Electron capture from He⁺ (n = 3) into F⁸⁺ (n = 11)

An electron in ℝ³ has H = −½Δ − 9/r_A − 2/r_B in atomic units, with A and B fixed R apart. In ξ = (r_A+r_B)/R and η = (r_B−r_A)/R, the level 12oπ of FHe¹⁰⁺ has axial angular momentum m = 1, no node in ξ and 10 nodes in η, and 13qπ has one more in η (the names are those of the united atom). How close do their energies E come for 45 ≤ R ≤ 70?

Bounds are rounded outwards (lower ones down, upper ones up). Percentages and the tables' bounds on the gap come from the printed numbers.

A's n = 11 parabolic state with n₁ = 0, n₂ = 9 has E ≈ −0.3347 − 2/R − 33/R² − 546.7/R³, and B's n = 3 state with n₂ = 1 has E ≈ −2/9 − 9/R − 81/(4R²) + 81/(4R³). To order 1/R these uncertified curves meet at 7/(245/2178) = 62.2, and with all their terms at 58.8. Their combinations have 9 + 1 = 10 or 11 nodes in η.

With E = −2p²/R², 2r_Ar_B(H−E) is the sum of X = −∂(ξ²−1)∂ + 1/(ξ²−1) + p²(ξ²−1) − 11Rξ on ξ > 1 and Y = −∂(1−η²)∂ + 1/(1−η²) + p²(1−η²) − 7Rη on |η| < 1. Both levels use X's lowest eigenvalue α, with Y's eleventh or twelfth β. Those never coincide, so 12oπ and 13qπ can't cross. As α + β grows with p and vanishes at a level, the level is above a trial energy exactly when α + β > 0 there. On Laguerre and Legendre series, X and Y are diagonal plus a sum of squares. Dropping the squares beyond a cut gives exact floors under α and β, and zeroing the coefficients beyond it gives ceilings.
At R = 58.3153 and p = 25.51295, 12oπ has α ≤ −565.5324 and β ≤ 565.5322, so α + β ≤ −0.0002, and 13qπ has α ≥ −565.5325 and β ≥ 565.5329, so α + β ≥ 0.0004. In Y, 650.9(1−η²) − 408.2η crests at η = −0.31 with the value 714.9, 149.4 above 12oπ's β ≈ 565.5, so the electron has to tunnel from B to A.

At 58.3153, cuts at N Laguerre and L Legendre terms give:
N | L | 12oπ | 13qπ | apart by at least | time
3 | 30 | [−0.396, −0.382] | [−0.384, −0.375] | overlap | 30 ms
3 | 33 | [−0.3857, −0.3828] | [−0.3831, −0.3820] | overlap | 30 ms
3 | 36 | [−0.38303, −0.38280] | [−0.38299, −0.38278] | overlap | 40 ms
4 | 39 | [−0.3828149, −0.3828129] | [−0.3828139, −0.3828118] | overlap | 40 ms
5 | 42 | [−0.38281309, −0.38281307] | [−0.38281208, −0.38281205] | 0.00000099 | 40 ms
6 | 46 | [−0.38281308, −0.38281307] | [−0.38281207, −0.38281206] | 0.000001 | 40 ms

From 45 to 70 the two trade places. The last column has each one's probability (uncertified) of being on B's side of the crest in Y's potential.
R | 12oπ | 13qπ | gap ≤ | on B
45 | [−0.434, −0.433] | [−0.407, −0.406] | 0.028 | >0.99, <0.01
58.314 | [−0.3828165, −0.3828164] | [−0.3828140, −0.3828139] | 2.6×10⁻⁶ | 0.96, 0.04
58.3148 | [−0.3828143, −0.3828142] | [−0.3828129, −0.3828128] | 1.5×10⁻⁶ | 0.83, 0.17
58.3153 | [−0.382813078, −0.382813077] | [−0.382812062, −0.382812061] | 1.02×10⁻⁶ | 0.53, 0.47
58.3158 | [−0.3828123, −0.3828122] | [−0.3828110, −0.3828109] | 1.4×10⁻⁶ | 0.19, 0.81
58.317 | [−0.3828107, −0.3828106] | [−0.3828077, −0.3828076] | 3.1×10⁻⁶ | 0.03, 0.97
70 | [−0.373, −0.372] | [−0.356, −0.355] | 0.018 | <0.01, >0.99

A table says nothing between its rows, but the product RE falls as R grows, by the virial theorem. So on a stretch [x, y] the gap is at least (y × 13qπ's floor at y − x × 12oπ's ceiling at x)/y. For instance,
on [67.1, 70], (67.1×0.374 − 70×0.356)/70 ≥ 0.00250;
on [64.9, 67.1], (64.9×0.376 − 67.1×0.362)/67.1 ≥ 0.00167;
on [63.3, 64.9], (63.3×0.377 − 64.9×0.366)/64.9 ≥ 0.00170;
on [58.315307, 58.315379], (58.315307×0.38281306 − 58.315379×0.38281191)/58.315379 ≥ 6.77×10⁻⁷;
on [58.315234, 58.315307], (58.315234×0.38281321 − 58.315307×0.38281205)/58.315307 ≥ 6.80×10⁻⁷;
on [58.315156, 58.315234], (58.315156×0.38281339 − 58.315234×0.38281219)/58.315234 ≥ 6.87×10⁻⁷;
on [47.9, 50.6], (47.9×0.419 − 50.6×0.395)/50.6 ≥ 0.00164;
on [45, 47.9], (45×0.433 − 47.9×0.4)/47.9 ≥ 0.00678.
83 stretches prove a gap of at least 6.00×10⁻⁷, 123 stretches (10 s) prove 9.50×10⁻⁷, and 189 stretches (12 s) prove 1.00×10⁻⁶. So the least gap is in [1.00×10⁻⁶, 1.02×10⁻⁶], which fixes it to 2.0%; its top end is 0.00046% of He⁺'s n = 3 binding energy.

The slopes of the two series differ by 7/R² − 25.5/R³ − 1701/R⁴ = 0.00178 at R = 58.3. With that, Landau–Zener theory (no bound) gives even odds of capture in one passage at the radial speed π(1.02×10⁻⁶)²/(2 ln 2 × 0.00178) = 1.3×10⁻⁹.